Antiferromagnetic spin-1 bosons on the zigzag chain at filling 1/2

Each site of the infinite zigzag chain (short bonds join i to i + 1, and long bonds i to i + 2) holds any number of spin-1 bosons, with Cartesian components a, b, c, total number n and total spin S. A site has 2 short bonds and 2 long bonds.
H = −Σ_short K_ij − ¼ Σ_long K_ij + Σ u_i, with K_ij = a_i†a_j + b_i†b_j + c_i†c_j + h.c. and u = 10n(n − 1) + 2(S² − 2n).
Bound e, the lowest energy per site at mean density ⟨n⟩ = 1/2.

Bounds and percentage ranges are rounded outwards (lower ends down, upper ends up). Gaps and other percentages come from the printed numbers.

Anderson's bound writes H as a sum of overlapping cluster Hamiltonians h, each at least its lowest level. Single bonds need no chemical potential here. Each h conserves N = Σ n, so small N can be diagonalized (levels at or near the minimum are rounded down, to certified floors). For the tail of large N, h is bounded by a sum of one-site floors, since ±K_ij ≤ n_i + n_j, and S² ≥ 0 gives u ≥ −14n + 10n².
A short bond has h = −K₁₂ + 0.4(u₁ + u₂). For N = 0…2 the lowest levels are 0, −1.0001, −0.724. For whole n the floor is 4n² − 6.6n ≥ 5n − 7.6 on each end, so h ≥ 5N − 15.2, which is at least −0.2 from N = 3 on.
A long bond has 1/4 times the h of a short bond.
So e ≥ −1.0001 − 0.2501 ≥ −1.251.

Trial states bound e from above. The best Gutzwiller product of one-site states that was found has probabilities P(0), P(1), … ≈ 0.506, 0.489, 0.005, <0.001, … with a condensate amplitude of 0.57. From its unrounded amplitudes, on-site energy 0.0891 and hopping −0.8036 give e ≤ −0.714. Products of clusters of 2 sites, holding 1/2 of the short bonds, give −0.751. Matrix-product states of bond dimension 2, 4, 8 and 12 give −0.818, −0.831, −0.835 and −0.838.

In the table, a cluster's bonds first have equal weights within a class, each with its share of its ends. Then each u, n and bond gets its own weight. The chemical potential is optimized for every entry. Sectors up to the listed N are certified one by one, on symmetric states, which hold the lowest level by Perron–Frobenius. A star is all the bonds at one site. A star's rim is the bonds among its tips. Gaps from the reweighted bounds to −0.838 are relative to T = 0.920, the size of the hopping energy in the matrix-product state.
clusters | sites | N ≤ | states in the largest sector | e ≥ (equal) | e ≥ (reweighted) | gap | seconds
bonds | 2, 2 | 11 | 2184 | −1.251 | −1.251 | 45% | 0.7
pairs of adjacent bonds of one class | 3, 3 | 5 | 678 | −0.992 | −0.992 | 17% | 0.3
triangles | 3 | 5 | 678 | −0.974 | −0.974 | 15% | 0.1
two triangles on one bond | 4 | 6 | 6216 | −0.979 | −0.969 | 14% | 0.9
stars | 5 | 9 | 231271 | −0.933 | −0.921 | 9.0% | 200
stars with their rims | 5 | 8 | 160380 | −0.905 | −0.900 | 6.7% | 54

Once averaged over the lattice's symmetries, a state has the same ⟨n⟩, ⟨u⟩ and ⟨K⟩ throughout each class, and reweighting exploits that. The optimum of the equally weighted stars with their rims has these uncertified averages:
part | averages | its best share of the class's u or K
α: 1 site of degree 4 | ⟨n⟩ = 0.50, ⟨u⟩ = 0.094 | 0.36
β: 2 sites of degree 3 | ⟨n⟩ = 0.50, ⟨u⟩ = 0.089 | 0.44
γ: 2 sites of degree 2 | ⟨n⟩ = 0.50, ⟨u⟩ = 0.078 | 0.20
2 short bonds α–β | ⟨K⟩ = 0.78 | 0.67
2 long bonds α–γ | ⟨K⟩ = 0.72 | 0.80
1 long bond β–β | ⟨K⟩ = 0.67 | 0.20
2 short bonds β–γ | ⟨K⟩ = 0.85 | 0.33
After reweighting, ⟨u⟩ = 0.090 on sites, ⟨K⟩ = 0.81 on short bonds and ⟨K⟩ = 0.72 on long bonds. Leaving the weights of n, of u or of the bonds unoptimized gives −0.901, −0.901 or −0.905. With all weights free, also making equivalent sites agree on every P(n) up to n = 4 gives −0.899. At the reweighted optimum (−0.900) the 5-site cluster has N = 2 and 3 with weights 0.50 and 0.50, and P(n) ≈ 0.507, 0.486, 0.007, <0.001, … on a site of degree 4, against 0.506, 0.489, 0.005, <0.001, … in the matrix-product state. Thus −0.899 ≤ e ≤ −0.838, and the Gutzwiller bound is too high by 13% to 21% of T.

With the hopping scaled by s, using reweighted two triangles on one bond:
s | e ≥ | Gutzwiller e ≤
1/4 | −0.221 | −0.161
1/2 | −0.458 | −0.334
3/4 | −0.708 | −0.519
5/4 | −1.239 | −0.920
3/2 | −1.515 | −1.136
2 | −2.082 | −1.595
As e is concave in s, the true hopping energy at s = 1 is at least (−2.082 + 0.838)/1 = −1.244 and at most (−0.838 + 0.221)/0.75 < −0.822.